Temple and Schur bounds for Cr₅ as an edge-capped cubane

All 5 sites are Cr³⁺ (s = 3/2). H = Σ J Sᵢ·Sⱼ over 8 bonds (model values, cm⁻¹):
J = 12 on 1–2, 1–3, 1–4, 2–3, 2–4
J = 10 on 3–4
J = 8 on 1–5, 2–5
Bound E(S), the lowest energy of total spin S, and find the ground state's spin.

Bounds are rounded outwards (lower ones down, upper ones up), and the squared elements w and the terms of Schur's sum are rounded up. Errors and differences come from the printed numbers.

With S(…) summing spins, H is H₀ = 10 S₃·S₄ + 12 S₁·S(3,4,5) + 12 S(1,3,4,5)·S₂ plus V = −4 S₁·S₅ − 4 S₂·S₅. If S(3,4), S(3,4,5) and S(1,3,4,5) have spins a, b and c, H₀ has Kambe's levels ε = 5 a(a+1) − 6 b(b+1) + 6 S(S+1) − 82.5. Piece by piece,
  −4 S₁·S₅ ≥ −4×(3/2)×(3/2) = −9
  −4 S₂·S₅ ≥ −4×(3/2)×(3/2) = −9
So V ≥ −9 − 9 = −18.

By Weyl, a sector's nth level is at least its nth ε − 18; ρ is this bound for n = 2. Its first Kambe state has ⟨H⟩ = η ≥ E, where each bond of V adds J × projection factors × the dot product of the groups it joins. V's squared elements w to other states follow from 6j symbols, and only nonzero ones are listed. Temple gives E ≥ η − Σw/(ρ − η) if η < ρ. The Schur complement gives E ≥ L if L < ρ and Σ w/(ε − 18 − L) ≤ η − L.

S = 3/2, 34 multiplets: (a, b, c) = (3, 9/2, 3) at ε = −148.5, (2, 7/2, 2) at −124.5, (2, 7/2, 3) at −124.5, (1, 5/2, 1) at −102.5, …
  η = −148.5 − 4×(1/3)×(−33/4) − 4×(11/24)×(−6) = −126.5, and ρ = −142.5.
  To (3, 7/2, 2) at −94.5: w = 4²×15/16 = 15
  To (3, 7/2, 3) at −94.5: w = (−2×4 + 4)²×5/16 = 5
  Temple fails, as η ≥ ρ.
  Schur: L = −142.501 works, as 15/30.001 + 5/30.001 ≤ 0.5 + 0.1667 = 0.6667 ≤ 16.001. Only L < ρ stops L from rising, although V doesn't couple the first state to the second.

S = 1/2, 20 multiplets: (a, b, c) = (2, 7/2, 2) at ε = −142.5, (1, 5/2, 1) at −120.5, (1, 5/2, 2) at −120.5, (3, 7/2, 2) at −112.5, …
  η = −142.5 − 4×(3/7)×(−27/4) − 4×(9/14)×(−9/2) = −1671/14, between −119.3572 and −119.3571, and ρ = −138.5.
  To (2, 5/2, 1) at −100.5: w = 4²×3/7 < 6.858
  To (2, 5/2, 2) at −100.5: w = (−4×4 + 3×4)²×3/49 < 0.9796
  Temple fails, as η ≥ ρ.
  Schur: L = −138.501 works, as 6.858/20.001 + 0.9796/20.001 ≤ 0.3429 + 0.049 = 0.3919 ≤ 19.1438. Only L < ρ stops L from rising, although V doesn't couple the first state to the second.

S = 5/2, 36 multiplets: (a, b, c) = (3, 9/2, 3) at ε = −118.5, (3, 9/2, 4) at −118.5, (2, 7/2, 2) at −94.5, (2, 7/2, 3) at −94.5, …
  η = −118.5 − 4×(1/3)×(−33/4) − 4×(11/24)×(−7/2) = −1213/12, between −101.0834 and −101.0833. The lowest ε is degenerate, so Weyl's E ≥ −136.5 stands.

Diagonalization certifies −126.9635 ≤ E(3/2) ≤ −126.9634. Errors from that upper end, relative to η − E ≈ −126.5 + 126.9634 = 0.4634, with Schur and Ritz keeping the lowest Kambe states exactly:
  Weyl: ≥ −166.5 (8532%)
  1 state: ≥ −142.501 (3353%), ≤ −126.5 (100%)
  3 to 6 states: ≥ −127.807 (182%), ≤ −126.500 (100%)
  15 to 19 states: ≥ −126.9660 (0.56%), ≤ −126.9557 (1.7%)

For other spins Weyl gives E(7/2) ≥ −94.5 from (3, 9/2, 3), E(9/2) ≥ −40.5 from (3, 9/2, 3), E(11/2) ≥ 25.5 from (3, 9/2, 4), and no less for the rest. That leaves S = 1/2, 3/2 and 5/2 open. With every sector diagonalized, E(3/2) ≤ −126.9634 and any other spin has E ≥ −119.5881, so 3/2 is lowest, by at least 7.3753 cm⁻¹.